Zero-range trimers of one atom each of ⁴¹K, ²³Na and ⁶Li

One atom each of ⁴¹K, ²³Na and ⁶Li are at rest in the continuum, with orbital angular momentum L = 0. Units are such that ħ²/2m = 6/41, 6/23 and 1. The ⁴¹K–⁶Li and ²³Na–⁶Li pairs alone have zero-range s-wave forces, which act only while the third particle's wave number q is below Λ = 1. The scattering length is a₁ = −50, −200, −1000, ∞, 1000, 200 or 10 for the first, with a₂ = −10. Enclose the trimers' energies E = −B.

Bounds and ranges are rounded outwards (lower ends down, upper ends up), with λ and each entry of Schur's maximum rounded up. Percentage excesses come from the printed bounds.

Counting levels. Below the dimer threshold, the number of levels under −B equals the number of eigenvalues above 1 of the Skorniakov–Ter-Martirosian kernel K(q, q′) on 0 < q < Λ (Birman–Schwinger). With k = ħ²/2m, a pair ij and its spectator l have kinetic energy κp² + νq², where κ = kᵢ + kⱼ and ν = kₗ + kᵢkⱼ/κ, and d(q) is the pair's inverse scattering amplitude. Passing a particle k from a pair κ to a pair κ′ contributes w/(π sin φ) times the Legendre function Q₀(z) = artanh(1/z), where sin φ = k/√(κκ′) and w counts the exchanges:
⁴¹K–⁶Li has κ = 47/41 and ν ≈ 0.3885, so d₁(q) = √(0.3389q² + (41/47)B) − 1/a₁;
²³Na–⁶Li has κ = 29/23 and ν ≈ 0.3532, so d₂(q) = √(0.2802q² + (23/29)B) − 1/a₂;
w = 1 and sin φ ≈ 0.8318 give K₁₂ ≈ 0.3827 Q₀[((29/23)q² + (47/41)q′² + B)/(2qq′)]/√(d₁(q) d₂(q′)).
K is symmetric, and its other blocks vanish. These decimals are rounded, and everything is calculated from the unrounded κ, ν and sin φ.

Scale invariance. At B = 1/a = 0 and without the cut-off, each block multiplies q^(is − 1/2) by 2w sinh(φs)/[s sin 2φ cosh(πs/2)], with q measured in units of √κ. At s = 0 these form the matrix [0, 2.1275; 2.1275, 0], whose top eigenvalue is at most λ = 2.128. It falls to 1 at s₀ ∈ [0.99201, 0.99202], so when every a is infinite there is an Efimov tower, with energy ratios tending to exp(2π/s₀) ≈ 563.3. Since Q₀ is positive and falls as B grows, Schur's test rules out levels below −B if d(q) ≥ λq√(ν/κ) for all q < Λ. Take a₁ = −200. The worst q is Λ, so B ≤ max of κ(λΛ√(ν/κ) + 1/a)² − νΛ², that is of 1.36 and 0.975.

Sharper tests. A trace of K² or K⁴ below 1 also excludes levels. For two-sided bounds, K is interpolated at n Gauss points on each of about 10 panels (more at shallower depths). Analyticity bounds the error in the Hilbert–Schmidt norm by a δ ∝ 3⁻ⁿ, and no eigenvalue moves by more. For the lowest level:
test | B ≥ | B ≤ | its excess over the best lower bound | time
Schur's test | – | 1.36 | 70975% | <0.01 s
tr K² < 1 | – | 0.0348 | 1719% | 0.07 s
tr K⁴ < 1 | – | 0.0124 | 548% | 0.1 s
n = 7, δ ≈ 0.18 | – | 0.0207 | 982% | 0.1 s
n = 10, δ ≈ 0.0065 | 0.0016 | 0.0026 | 36% | 0.3 s
n = 14, δ ≈ 8.1×10⁻⁵ | 0.001909 | 0.001918 | 0.24% | 0.2 s
n = 19, δ ≈ 3.3×10⁻⁷ | 0.00191348 | 0.00191354 | 0.0031% | 0.4 s
At that level K's largest eigenvalues in size are about −1.000, 1.000, 0.366, −0.366 and 0.145; all but the 1 are slack in the traces. As the depth below threshold shrinks, the three highest eigenvalues rise (uncertified; the trace runs over all, unrounded):
depth | first | second | third | tr K²
0.2 | 0.3615 | 0.0391 | 0.00567 | 0.2645
0.02 | 0.7757 | 0.1927 | 0.0562 | 1.285
0.002 | 0.9976 | 0.3628 | 0.1433 | 2.305
0.0002 | 1.069 | 0.4608 | 0.2151 | 2.835
2×10⁻⁵ | 1.084 | 0.4934 | 0.2500 | 3.017
2×10⁻⁷ | 1.086 | 0.5004 | 0.2608 | 3.069
2×10⁻⁹ | 1.086 | 0.5005 | 0.2610 | 3.070

The spectrum, with n = 19 (14 for the last column) and up to five levels. Depths are measured from the threshold.
a₁ | threshold B | depths of the levels | any other is shallower than
−50 | 0 | [0.0004725, 0.0004726] | 4×10⁻¹⁰
−200 | 0 | [0.001913, 0.001914] | 4×10⁻¹⁰
−1000 | 0 | [0.002361, 0.002362] | 4×10⁻¹⁰
∞ | 0 | [0.002477, 0.002478] | 4×10⁻¹⁰
1000 | 1.146×10⁻⁶ | [0.002593, 0.002594] | 4×10⁻¹⁰
200 | 2.866×10⁻⁵ | [0.003049, 0.003051] | 3×10⁻⁹
10 | 0.01146 | [0.009718, 0.009720] | 1×10⁻⁶
At a₁ = −50, −200 and −1000 the trimer is Borromean, as no pair binds.